A one-dimensional complex A₂B₂C with contact forces

The real line holds two bosons A of mass 9 and charge −1, two bosons B of mass 1 and charge 1 and one particle C of mass 9 and charge 1. H = Σpᵢ²/2mᵢ + Σgᵢⱼδ(xᵢ − xⱼ) over ten pairs (ħ = 1), with the charges' products g(AA) = 1, g(AB) = −1, g(AC) = −1, g(BB) = 1 and g(BC) = 1. Is A₂B₂C stable, and where is the bottom E of its spectrum?

Decimal bounds are rounded outwards (lower ones down, upper ones up). Percentages come from the printed bounds.

A pair of reduced mass μ has the cusp exp(−κ|x|), with κ = −μg: κ(AA) = −1 × 9/2 = −9/2, κ(AB) = 1 × 9/10 = 9/10, κ(AC) = 1 × 9/2 = 9/2, κ(BB) = −1 × 1/2 = −1/2 and κ(BC) = −1 × 9/10 = −9/10. So AB is bound at −½ × 9/10 × 1 = −9/20 and AC is bound at −½ × 9/2 × 1 = −9/4.

Hall–Post: the internal kinetic energy is the sum of the pairs' relative ones with weights (mᵢ + mⱼ)/29, and each weight divides that pair's energy. Dropping the AA, BB and BC repulsion leaves E ≥ −4 × (9/20)/(10/29) − 2 × (9/4)/(18/29) = −1247/100 = −12.4700.

Barta: E is at least the least Hψ/ψ of any positive ψ. The product ψ of the ten cusps cancels every δ, and decays in each gap at the rate a = Σκ of the pairs spanning it. With vᵢ = −∂ᵢ ln ψ/mᵢ, the 16 orderings up to reflection have
ordering | a | v | Hψ/ψ = −Σ½mv²
AABBC | 9/5, 63/5, 47/5, 36/5 | −1/5, −6/5, 16/5, 11/5, 4/5 | −427/25
AABCB | 9/5, 63/5, 47/5, 2/5 | −1/5, −6/5, 16/5, 1, 2/5 | −409/25
AACBB | 9/5, 63/5, 9/5, 2/5 | −1/5, −6/5, 6/5, 7/5, 2/5 | −71/5
ABABC | 9/5, 2/5, 47/5, 36/5 | −1/5, 7/5, −1, 11/5, 4/5 | −274/25
ABACB | 9/5, 2/5, 47/5, 2/5 | −1/5, 7/5, −1, 1, 2/5 | −256/25
ABBAC | 9/5, 2/5, 0, 36/5 | −1/5, 7/5, 2/5, −4/5, 4/5 | −7
ABBCA | 9/5, 2/5, 0, 9/5 | −1/5, 7/5, 2/5, −1/5, 1/5 | −8/5
ABCAB | 9/5, 2/5, 2/5, 2/5 | −1/5, 7/5, 0, 0, 2/5 | −31/25
ABCBA | 9/5, 2/5, 2/5, 9/5 | −1/5, 7/5, 0, −7/5, 1/5 | −58/25
ACABB | 9/5, 0, 9/5, 2/5 | −1/5, 1/5, −1/5, 7/5, 2/5 | −8/5
ACBAB | 9/5, 0, 2/5, 2/5 | −1/5, 1/5, −2/5, 0, 2/5 | −13/25
BAABC | 2/5, 2/5, 47/5, 36/5 | −2/5, 0, −1, 11/5, 4/5 | −247/25
BAACB | 2/5, 2/5, 47/5, 2/5 | −2/5, 0, −1, 1, 2/5 | −229/25
BABAC | 2/5, 2/5, 0, 36/5 | −2/5, 0, 2/5, −4/5, 4/5 | −148/25
BACAB | 2/5, 2/5, 2/5, 2/5 | −2/5, 0, 0, 0, 2/5 | −4/25
BBAAC | 2/5, 9/5, 0, 36/5 | −2/5, −7/5, 1/5, −4/5, 4/5 | −7
The least value, in AABBC, proves E ≥ −427/25 = −17.0800. The rate between AC and AB₂ is 0, so ψ is not normalizable and is no trial state.

The v need not be a gradient. Squaring ∂ᵢ + mᵢvᵢ proves E ≥ −max Σ½mv² whenever the separation speeds of two neighbours, before and after their exchange, add up to at least −2g: −2 for AA, 2 for AB, 2 for AC, −2 for BB and −2 for BC. The optimum rounds to this, with v reversed and negated in mirror images.
ordering | v | Σ½mv²
AABBC | 0, −0.42, 2.4, 1.4, 0 | 4.6538
AABCB | 0, −0.57, 2.35, 0.31, 0 | 4.65575
AACBB | 0, −0.74, 0.66, 0.7, 0 | 4.6694
ABABC | −0.55, 0.64, −0.18, 2.06, 0.43 | 4.6657
ABACB | −0.53, 0.59, −0.33, 0.76, 0.39 | 4.6034
ABBAC | −0.57, 0.97, −0.03, −0.27, 0.73 | 4.65905
ABBCA | −0.53, 1.23, 0.23, −0.32, 0.68 | 4.58855
ABCAB | −0.61, 0.98, −0.24, 0.67, 0.69 | 4.67195
ABCBA | −0.53, 1.45, 0, −1.45, 0.53 | 4.6306
ACABB | −0.71, −0.04, 0.56, 1.34, 0.34 | 4.64245
ACBAB | −0.75, 0.14, −0.64, 0.58, 0.82 | 4.67425
BAABC | −0.73, 0.08, −0.6, 2.07, 0.36 | 4.6409
BAACB | −0.79, 0.09, −0.7, 0.67, 0.38 | 4.64575
BABAC | −0.89, −0.43, 0.36, −0.31, 0.8 | 4.60535
BACAB | −1.04, −0.63, 0, 0.63, 1.04 | 4.6537
BBAAC | −0.08, −1.08, 0.13, −0.66, 0.67 | 4.6427
In BAACB, for instance, BA has 0.88 + 1.12 = 2 with ABACB, AA has 2 × (−0.79) = −1.58, AC has 1.37 + 0.63 = 2 with BACAB and CB has −0.29 − 1.71 = −2 with BAABC. Hence E ≥ −4.67425.

For an upper bound, let the rate in a gap depend freely on the two groups that it separates: a = 4.3 for A–AB₂C, 0.68 for B–A₂BC, 6.4 for C–A₂B₂, 10.5 for A₂–B₂C, 3.3 for AB–ABC, 2.9 for AC–AB₂, 1.9 for B₂–A₂C and 8.3 for BC–A₂B.
ordering | probability, rounded to sum to 1 | v | Σ½mv² | contacts Σga
AABBC | 0.0010 | −43/90, −31/45, 2.2, 1.9, 32/45 | 9.663 | 4.3 − 10.5 + 8.3 + 6.4 = 8.5
AABCB | 0.0091 | −43/90, −31/45, 2.2, 127/150, 0.68 | 9.040 | 4.3 − 10.5 + 8.3 + 0.68 = 2.78
AACBB | 0.0400 | −43/90, −31/45, 43/45, 1.22, 0.68 | 8.247 | 4.3 − 10.5 + 1.9 + 0.68 = −3.62
ABABC | 0.0031 | −43/90, 1, −5/9, 1.9, 32/45 | 6.997 | −4.3 − 3.3 − 8.3 + 6.4 = −9.5
ABACB | 0.0291 | −43/90, 1, −5/9, 127/150, 0.68 | 6.373 | −4.3 − 3.3 − 8.3 + 0.68 = −15.22
ABBAC | 0.0089 | −43/90, 1, 0.4, −7/18, 32/45 | 4.563 | −4.3 + 3.3 − 2.9 − 6.4 = −10.3
ABBCA | 0.0132 | −43/90, 1, 0.4, −7/45, 43/90 | 2.743 | −4.3 + 3.3 + 2.9 − 4.3 = −2.4
ABCAB | 0.0732 | −43/90, 1, 0, 131/450, 0.68 | 2.140 | −4.3 + 3.3 − 3.3 − 0.68 = −4.98
ABCBA | 0.0058 | −43/90, 1, 0, −1, 43/90 | 3.054 | −4.3 + 3.3 + 3.3 − 4.3 = −2
ACABB | 0.1447 | −43/90, 7/45, 1/9, 1.22, 0.68 | 2.167 | −4.3 − 2.9 − 1.9 + 0.68 = −8.42
ACBAB | 0.0833 | −43/90, 7/45, −0.4, 131/450, 0.68 | 1.829 | −4.3 + 2.9 − 3.3 − 0.68 = −5.38
BAABC | 0.0196 | −0.68, −131/450, −5/9, 1.9, 32/45 | 6.082 | −0.68 + 3.3 − 8.3 + 6.4 = 0.72
BAACB | 0.1841 | −0.68, −131/450, −5/9, 127/150, 0.68 | 5.458 | −0.68 + 3.3 − 8.3 + 0.68 = −5
BABAC | 0.0560 | −0.68, −131/450, 0.4, −7/18, 32/45 | 3.649 | −0.68 − 3.3 − 2.9 − 6.4 = −13.28
BACAB | 0.2316 | −0.68, −131/450, 0, 131/450, 0.68 | 1.225 | −0.68 − 3.3 − 3.3 − 0.68 = −7.96
BBAAC | 0.0973 | −0.68, −1.22, −1/9, −7/18, 32/45 | 3.987 | 0.68 − 1.9 + 2.9 − 6.4 = −4.72
The unrounded entries give E ≤ −3.3565, and sums of 3, 8 and 24 such functions, with identical particles told apart and then symmetrized, give −3.5277, −3.5869 and −3.6611 (4.0 s).

Against E ≤ −3.6611, relative gaps are 241% for Hall–Post, 367% for Barta and 27% for the unrounded v, whose bound is −4.6480 (40 ms). Dropping the AA repulsion lowers that to −5.629. Dropping the BB repulsion lowers that to −4.915. Dropping the BC repulsion lowers that to −6.037.

The same bound on the fragments gives thresholds of at least −4.4491 for B + A₂BC, at least −4.0001 for B₂ + A₂C, at least −2.8964 for AC + AB₂, at least −2.7336 for AB + ABC, at least −2.2986 for A + AB₂C, at least −1.8767 for C + A₂B₂, at least −1.2023 for BC + A₂B and 0 for A₂ + B₂C. The upper bound is not below the value for B + A₂BC, so stability is left open.